Where the heavier nuclei go in HeH₄⁵⁺ as a piece of the face-centred cubic lattice

Sites 1–5 are fixed at (0,0,1), (0,1,0), (1,0,0), (2,0,1) and (3,1,1), in units of 1.6/√2. Arrangement I has He on 1; II has He on 2; III has He on 3; IV has He on 4; V has He on 5. The other sites hold protons. An electron in ℝ³ has H = −½Δ − Σ Zᵢ/rᵢ in atomic units, Zᵢ being the 5 charges and rᵢ its distances to them. How do I, II, III, IV and V rank by the ground energy E, and by E + U with the nuclear repulsion U?

Bounds are rounded outwards (lower ones down, upper ones up). Differences and the percentage come from the printed bounds.

First, each one's point group, its repulsion, and the upper bound from an atomic orbital exp(−Zᵢrᵢ) on the best site:
I (C₁): U = 7/1.6 + 2/√5.12 + 2/√7.68 + 3/√12.8 is in [6.819096, 6.819097]. Site 1 feels the potential 2/1.6 + 1/2.26 + 1/3.58 ≈ 1.97, and gives E ≤ −3.96.
II (C₁): U = 7/1.6 + 1/√5.12 + 3/√7.68 + 3/√12.8 is in [6.737998, 6.737999]. Site 2 feels the potential 2/1.6 + 1/2.77 + 1/3.58 ≈ 1.89, and gives E ≤ −3.88.
III (C₁): U = 8/1.6 + 1/√5.12 + 3/√7.68 + 2/√12.8 is in [7.083490, 7.083491]. Site 3 feels the potential 3/1.6 + 1/2.77 ≈ 2.24, and gives E ≤ −4.22.
IV (C₁): U = 7/1.6 + 2/√5.12 + 3/√7.68 + 2/√12.8 is in [6.900432, 6.900433]. Site 4 feels the potential 2/1.6 + 1/2.26 + 1/2.77 ≈ 2.05, and gives E ≤ −4.04.
V (C₁): U = 6/1.6 + 1/√5.12 + 3/√7.68 + 4/√12.8 is in [6.392507, 6.392508]. Site 5 feels the potential 1/1.6 + 1/2.77 + 2/3.58 ≈ 1.54, and gives E ≤ −3.54.

By Lieb's monotonicity theorem, E can't fall if none of the 10 distances shrinks. No matching of equal nuclei does that for any two of I, II, III, IV and V.

Write E = −k²/2. Relative to −½Δ + k²/2, each k/rᵢ has the eigenvalue 1/n on the nth shell of Sturmians (hydrogen orbitals with exponent k) about its site. Raising these to 1/(N+1) past shell N can only strengthen the attraction, and dropping them only weaken it, so finite matrices enclose E (Birman–Schwinger). The table has these enclosures, and how many of the 10 pairs they order.
N | I | II | III | IV | V | by E | by E+U | time
2 | [−5.60, −2.81] | [−5.60, −2.77] | [−5.61, −2.92] | [−5.60, −2.72] | [−5.58, −2.44] | 0 | 0 | 0.1 s
4 | [−4.39, −3.65] | [−4.35, −3.56] | [−4.52, −3.91] | [−4.38, −3.70] | [−4.14, −3.19] | 0 | 0 | 0.2 s
6 | [−4.18, −3.91] | [−4.12, −3.84] | [−4.37, −4.17] | [−4.20, −3.98] | [−3.80, −3.45] | 5 | 0 | 0.6 s
9 | [−4.113, −4.030] | [−4.046, −3.957] | [−4.319, −4.256] | [−4.137, −4.065] | [−3.70, −3.57] | 8 | 0 | 7.0 s

N = 9 leaves open I/II, I/IV in E, and I/II, I/III, I/IV, I/V, II/III, II/IV, II/V, III/IV, III/V, IV/V in E + U. The ground state is invariant under its point group, and the same shells give a floor ρ under the second invariant level. So an invariant Gaussian trial function with variance σ² has Temple's E ≥ ⟨H⟩ − σ²/(ρ − ⟨H⟩).
I: 565 functions (17 s) give E ≤ ⟨H⟩ ≤ −4.080687 and σ² ≤ 0.000124; with ρ = −3.07, E(I) ≥ −4.080687 − 0.000124/1.010687 ≥ −4.08081.
II: 565 functions (16 s) give E ≤ ⟨H⟩ ≤ −4.010727 and σ² ≤ 0.000122; with ρ = −3.1, E(II) ≥ −4.010727 − 0.000122/0.910727 ≥ −4.01087.
III: 565 functions (16 s) give E ≤ ⟨H⟩ ≤ −4.2944823 and σ² ≤ 0.000133; with ρ = −2.92, E(III) ≥ −4.2944823 − 0.000133/1.3744823 ≥ −4.294580.
IV: 565 functions (15 s) give E ≤ ⟨H⟩ ≤ −4.108436 and σ² ≤ 0.000114; with ρ = −3.17, E(IV) ≥ −4.108436 − 0.000114/0.938436 ≥ −4.10856.
V: 565 functions (15 s) give E ≤ ⟨H⟩ ≤ −3.642305 and σ² ≤ 9.93×10⁻⁵; with ρ = −3.18, E(V) ≥ −3.642305 − 9.93×10⁻⁵/0.462305 ≥ −3.64252.

With the best bounds above, the differences in E are IV − III in [0.18592, 0.18615], I − IV in [0.02762, 0.02788], II − I in [0.06981, 0.07009] and V − II in [0.36820, 0.36857]. So III < IV < I < II < V. The widest enclosure is 0.033% of the least difference between III and V, 0.6519623. The differences in E + U are I − II in [0.01101, 0.01129], V − I in [0.01157, 0.01192], III − V in [0.03870, 0.03903] and IV − III in [0.00286, 0.00309]. So II < I < V < III < IV. I beats V, II beats V and III beats IV in spite of more repulsion.